H₆⁵⁺ as a chain of three pairs, lowest δ state: a lower bound from the local energy, built term by term

An electron moves around these fixed nuclei, with positions (x, y, z) in bohr:
  1: charge 1 at (0, 0, −23.2)
  2: charge 1 at (0, 0, −15.2)
  3: charge 1 at (0, 0, −4)
  4: charge 1 at (0, 0, 4)
  5: charge 1 at (0, 0, 15.2)
  6: charge 1 at (0, 0, 23.2)
E is the lowest level that is odd in x and y. In atomic units, without the constant repulsion between the nuclei, H = −∇²/2 + V, where V is the sum over the nuclei of −(charge)/(distance from the nucleus). The lowest such state is χ = xy times a positive function, as it has no nodes beyond those that its symmetry forces. Since ∇²χ = 0, ∇²(χf) = χΔf, where Δf = ∇²f + 2∇χ·∇f/χ.
A variational calculation with many Gaussians gives E ≈ −0.3712 (computed). The task is to prove a lower bound without a basis set.

Terms that are alike share a coefficient, and are written as sums:
  Σ is over all the nuclei
  Σ_A is over nuclei 1 and 6
  Σ_B is over nuclei 2 and 5
  Σ_C is over nuclei 3 and 4
  Σ_K is over the pairs (1, 2) and (6, 5), 8.0 apart
  Σ_L is over the pair (3, 4), 8.0 apart
  Σ_M is over the pairs (2, 3) and (5, 4), 11 apart
Inside a sum, a is the electron's distance from the first nucleus and b from the second. So |∇a| = 1 and Δa = 6/a, and c = ∇a·∇b is the cosine of the angle between the directions to the two nuclei. Also r² = x² + y² + z².

The local energy of φ = χ exp(−S) is
  W = Hφ/φ = V + ΔS/2 − |∇S|²/2.
For any state ψ of this symmetry, integration by parts gives ⟨ψ|H − W|ψ⟩ = ∫|∇ψ − ψ∇φ/φ|²/2 ≥ 0, so E ≥ inf W (Barta's inequality). Here S must be finite inside the region. It may have cusps, but no kink across a surface, which would add a delta function to W. W is concave in the coefficients of S, so optimizing them is a convex problem with one constraint for each configuration, and only a few constraints are active. Adding a multiple of f to S changes W at the rate Δf/2 − ∇S·∇f. It can raise the best bound by at most its coefficient times the sum of these rates, weighted by the active constraints' Lagrange multipliers. Limits are for ε → 0⁺. Where W diverges, the constraint is that its leading coefficient is not negative, and the rates are those of that coefficient. The rates use the printed coefficients. Multipliers and optimized values are only computed. The multipliers add up to 1, apart from those where W diverges, and negligible ones are left out. “Proved” means that W ≥ the bound was verified for all configurations by interval arithmetic on boxes, with 1/r as a coordinate far away, and with each pole bounded through its coefficient. Proved bounds are rounded down, and the gaps and their percentages come from the bounds and E as printed.

Start with S = α Σ_A(a) + β Σ_B(a) + γ Σ_C(a), a product of orbitals on all the nuclei. W's poles at the nuclei must not be negative, so α ≥ 1/3, β ≥ 1/3 and γ ≥ 1/3. But far away all the ∇a are parallel, so |∇S|² tends to at least 4, and the best bound is only −2. S needs each cusp only near its own nucleus.

Each new term comes from a scan of simple ones, with additive constants sized from the variational calculation. Every candidate in turn is added, with all the coefficients roughly optimized, and one is picked by how close its bound comes to the computed E, with a penalty for a long formula. The other candidates shown are sampled afterwards, favouring those that gain, but leaving out any that beat it or nearly tie. Pairs of the candidates shown are tried too, though some may be skipped. A pair is kept only if it looks clearly better than those tried that include the term picked and have no tiny coefficient. The search also tries dropping a term that it added earlier, or changing any additive constant in it. These tries are reported only when they are adopted.

Round 1. About 180 candidates are tried for a term δf, including these:
  f = Σ_A(√(100 + a²)), Δf = Σ_A(7/√(100 + a²) − a²/((100 + a²)√(100 + a²))).
  f = Σ_B(ln(100 + a²)), Δf = Σ_B(14/(100 + a²) − 4a²/(100 + a²)²).
  f = Σ_K(a/(a + b)), Δf = Σ_K(6/(a(a + b)) − 2(4 + c)/(a + b)² − 6a/(b(a + b)²) + 4a(1 + c)/(a + b)³).
  f = Σ_L(ab/(a + b)), Δf = Σ_L(6a/(b(a + b)) + 6b/(a(a + b)) + 2c/(a + b) − 2a(4 + c)/(a + b)² − 2b(4 + c)/(a + b)² + 4ab(1 + c)/(a + b)³).
  f = ln(Σ_A(exp(−0.15a)) + Σ_B(exp(−0.15a)) + 2 Σ_C(exp(−0.15a))).
  f = ln(Σ_A(exp(−0.6a)) + Σ_B(exp(−0.6a)) + 0.5 Σ_C(exp(−0.6a))).
With all the coefficients optimized again:
  f | best δ | bound
  Σ_A(√(100 + a²)) | −2.7 | −0.4199
  Σ_B(ln(100 + a²)) | no gain (meaning under about 1% of what is left to gain)
  Σ_K(a/(a + b)) | no gain
  Σ_L(ab/(a + b)) | 0.75 | −0.7533
  ln(Σ_A(exp(−0.15a)) + Σ_B(exp(−0.15a)) + 2 Σ_C(exp(−0.15a))) | −3.3 | −0.3748
  ln(Σ_A(exp(−0.6a)) + Σ_B(exp(−0.6a)) + 0.5 Σ_C(exp(−0.6a))) | −0.65 | −0.3953
Keep ln(Σ_A(exp(−0.15a)) + Σ_B(exp(−0.15a)) + 2 Σ_C(exp(−0.15a))), so that S = α Σ_A(a) + β Σ_B(a) + γ Σ_C(a) + δ ln(Σ_A(exp(−0.15a)) + Σ_B(exp(−0.15a)) + 2 Σ_C(exp(−0.15a))).
With δ = −3.3, γ = 0.015, β = 0.07 and α = 0.026, E ≥ −0.375 is proved, which leaves a gap of 0.0038 to the computed E.
At the optimum, the active constraints are:
  (1) (5.8, 0, 2.9), 5.9 from nucleus 4: multiplier 0.966
  (2) (0, 0, 28), 4.8 from nucleus 6: multiplier 0.03
  (3) (0, 0, 16.4), 1.2 from nucleus 5: multiplier 0.004

Round 2. About 180 candidates are tried for a term ηf, including these:
  f = ln(Σ(exp(−0.6a))), for which, with m for the sum, ∇m = Σ((−0.6 exp(−0.6a))∇a), Δm = Σ((0.36 − 3.6/a) exp(−0.6a)) and Δf = Δm/m − |∇m|²/m².
  f = ln(Σ_A(exp(−0.6a)) + 0.5 Σ_B(exp(−0.6a)) + Σ_C(exp(−0.6a))).
  f = ln(Σ_A(exp(−0.25a)) + 2 Σ_B(exp(−0.25a)) + Σ_C(exp(−0.25a))).
  f = Σ_K(1/(a² + b²)), Δf = Σ_K(−28/(a² + b²)² + 8a²/(a² + b²)³ + 8b²/(a² + b²)³ + 16abc/(a² + b²)³).
  f = Σ_C(a²/(20 + a)), Δf = Σ_C(14/(20 + a) − 10a/(20 + a)² + 2a²/(20 + a)³).
  f = ln(Σ_A(exp(−0.15a)) + 2 Σ_B(exp(−0.15a)) + Σ_C(exp(−0.15a))).
  f = Σ_L((a − b)⁴), Δf = Σ_L(24(a − b)³/a − 24(a − b)³/b + 24(1 − c)(a − b)²).
With all the coefficients optimized again:
  f | rates at (1), (2), (3) | weighted sum | best η | bound
  ln(Σ(exp(−0.6a))) | −0.0051, 0.057, −1.2 | −0.0080 | −0.014 | −0.3748
  ln(Σ_A(exp(−0.6a)) + 0.5 Σ_B(exp(−0.6a)) + Σ_C(exp(−0.6a))) | −0.0057, 0.056, −1.1 | −0.0082 | −0.013 | −0.3748
  ln(Σ_A(exp(−0.25a)) + 2 Σ_B(exp(−0.25a)) + Σ_C(exp(−0.25a))) | 0.0035, 0.045, −0.45 | 0.0029 | 0.80 | −0.3733
  Σ_K(1/(a² + b²)) | 0.000010, 0.00052, −0.0072 | −0.0000035 | no gain
  Σ_C(a²/(20 + a)) | 0.053, −0.99, −0.33 | 0.020 | 0.16 | −0.3724
  ln(Σ_A(exp(−0.15a)) + 2 Σ_B(exp(−0.15a)) + Σ_C(exp(−0.15a))) | 0.0016, 0.038, −0.24 | 0.0017 | 1.5 | −0.3728
  Σ_L((a − b)⁴) | 50, −64, −190 | 46 | 0.000010 | −0.3745
Keep Σ_C(a²/(20 + a)), so that S = α Σ_A(a) + β Σ_B(a) + γ Σ_C(a) + δ ln(Σ_A(exp(−0.15a)) + Σ_B(exp(−0.15a)) + 2 Σ_C(exp(−0.15a))) + η Σ_C(a²/(20 + a)).
With η = 0.16, δ = −3.98, γ = −0.0734, β = 0.026 and α = −0.014, E ≥ −0.37239 is proved, which leaves a gap of 0.0012.
At the optimum, the active constraints are:
  (1) (6.3, 0, 4.3), 6.3 from nucleus 4: multiplier 0.89
  (2) (0, 0, 0), 4.0 from nuclei 3 and 4: multiplier 0.08
  (3) (0, 0, 31), 7.8 from nucleus 6: multiplier 0.02
  (4) (3, 0, 16), 3.1 from nucleus 5: multiplier 0.01

Round 3. About 160 candidates are tried for a term ζf, including these:
  f = Σ_C(ln(10 + a²)), Δf = Σ_C(14/(10 + a²) − 4a²/(10 + a²)²).
  f = z²/(100 + r²), Δf = 2/(100 + r²) − 22z²/(100 + r²)² + 8r²z²/(100 + r²)³.
  f = Σ_L(1/(a + b)), Δf = Σ_L(−6/(a(a + b)²) − 6/(b(a + b)²) + 4(1 + c)/(a + b)³).
  f = z²/(10 + r²), Δf = 2/(10 + r²) − 22z²/(10 + r²)² + 8r²z²/(10 + r²)³.
  f = Σ_M(1/(100 + ab)), Δf = Σ_M(−6a/(b(100 + ab)²) − 6b/(a(100 + ab)²) − 2c/(100 + ab)² + 2a²/(100 + ab)³ + 2b²/(100 + ab)³ + 4abc/(100 + ab)³).
The rates are left out, because not all their weighted sums are reliable.
With all the coefficients optimized again:
  f | best ζ | bound
  Σ_C(ln(10 + a²)) | −0.045 | −0.37235
  z²/(100 + r²) | −0.036 | −0.37235
  Σ_L(1/(a + b)) | −0.75 | −0.37220
  z²/(10 + r²) | no gain
  Σ_M(1/(100 + ab)) | −63 | −0.37216
Keep Σ_M(1/(100 + ab)), so that S = α Σ_A(a) + β Σ_B(a) + γ Σ_C(a) + δ ln(Σ_A(exp(−0.15a)) + Σ_B(exp(−0.15a)) + 2 Σ_C(exp(−0.15a))) + η Σ_C(a²/(20 + a)) + ζ Σ_M(1/(100 + ab)).
With ζ = −60, η = 0.28, δ = −4.15, γ = −0.1483, β = 0.0003 and α = −0.033, E ≥ −0.37221 is proved, which leaves a gap of 0.0010.
At the optimum, the active constraints are:
  (1) (6.5, 0, 4.5), 6.5 from nucleus 4: multiplier 0.831
  (2) (2.5, 0, 0), 4.7 from nuclei 3 and 4: multiplier 0.13
  (3) (0, 0, 31), 7.8 from nucleus 6: multiplier 0.02
  (4) (0, 0, 5.9), 1.9 from nucleus 4: multiplier 0.01
  (5) (5, 0, 17), 5.3 from nucleus 5: multiplier 0.009

Round 4. About 160 candidates are tried for a term κf, including these:
  f = z²/(10 + r²).
  f = z²/(10 + r²)², Δf = 2/(10 + r²)² − 44z²/(10 + r²)³ + 24r²z²/(10 + r²)⁴.
  f = z²/(100 + r²).
Two more from the sample are left out, because their weighted sums of rates are unreliable.
With all the coefficients optimized again:
  f | rates at (1), (2), (3), (4), (5) | weighted sum | best κ | bound
  z²/(10 + r²) | −0.0022, 0.062, −0.0066, −0.14, −0.0070 | 0.0046 | no gain
  z²/(10 + r²)² | 0.00015, 0.0038, 0.000038, −0.0031, 0.000060 | 0.00059 | 0.20 | −0.37211
  z²/(100 + r²) | −0.0023, 0.0094, −0.0095, −0.038, −0.0096 | −0.0013 | −0.16 | −0.37200
Keep z²/(100 + r²), so that S = α Σ_A(a) + β Σ_B(a) + γ Σ_C(a) + δ ln(Σ_A(exp(−0.15a)) + Σ_B(exp(−0.15a)) + 2 Σ_C(exp(−0.15a))) + η Σ_C(a²/(20 + a)) + ζ Σ_M(1/(100 + ab)) + κz²/(100 + r²).
With κ = −0.16, ζ = −56, η = 0.29, δ = −4.13, γ = −0.142, β = −0.031 and α = −0.0124, E ≥ −0.37204 is proved, which leaves a gap of 0.00084.
At the optimum, the active constraints are:
  (1) (6.8, 0, 4.1), 6.8 from nucleus 4: multiplier 0.76
  (2) (3, 0, 0), 5.0 from nuclei 3 and 4: multiplier 0.18
  (3) (3.6, 0, 16.2), 3.7 from nucleus 5: multiplier 0.03
  (4) (0, 0, 6), 2.0 from nucleus 4: multiplier 0.02
  (5) (0, 0, 34), 11 from nucleus 6: multiplier 0.01

Round 5. About 160 candidates are tried for a term νf, including these:
  f = z²/(10 + r²).
  f = Σ_M((a − b)⁴), Δf = Σ_M(24(a − b)³/a − 24(a − b)³/b + 24(1 − c)(a − b)²).
  f = Σ_M(ln(10 + (a − b)²)), Δf = Σ_M(12(a − b)/(a(10 + (a − b)²)) − 12(a − b)/(b(10 + (a − b)²)) + 4(1 − c)/(10 + (a − b)²) + 8(a − b)²(c − 1)/(10 + (a − b)²)²).
Two more from the sample are left out, because their weighted sums of rates are unreliable.
With all the coefficients optimized again:
  f | rates at (1), (2), (3), (4), (5) | weighted sum | best ν | bound
  z²/(10 + r²) | 0.0016, 0.053, −0.012, −0.14, −0.0055 | 0.0075 | 0.022 | −0.37189
  Σ_M((a − b)⁴) | 410, −2300, −980, −180, −440 | −140 | −0.0000077 | −0.37179
  Σ_M(ln(10 + (a − b)²)) | 0.018, −0.10, −0.10, −0.15, −0.013 | −0.010 | −0.031 | −0.37176
Keep Σ_M(ln(10 + (a − b)²)), so that S = α Σ_A(a) + β Σ_B(a) + γ Σ_C(a) + δ ln(Σ_A(exp(−0.15a)) + Σ_B(exp(−0.15a)) + 2 Σ_C(exp(−0.15a))) + η Σ_C(a²/(20 + a)) + ζ Σ_M(1/(100 + ab)) + κz²/(100 + r²) + ν Σ_M(ln(10 + (a − b)²)).
With ν = −0.03, κ = −0.2, ζ = −47, η = 0.26, δ = −3.931, γ = −0.1222, β = −0.0177 and α = −0.0065, E ≥ −0.3718 is proved, which leaves a gap of 0.00060.

In all, S = −0.0065 Σ_A(a) − 0.0177 Σ_B(a) − 0.1222 Σ_C(a) − 3.931 ln(Σ_A(exp(−0.15a)) + Σ_B(exp(−0.15a)) + 2 Σ_C(exp(−0.15a))) + 0.26 Σ_C(a²/(20 + a)) − 47 Σ_M(1/(100 + ab)) − 0.2z²/(100 + r²) − 0.03 Σ_M(ln(10 + (a − b)²))
gives E ≥ −0.3718. The gap is 0.16% of the binding energy, −E.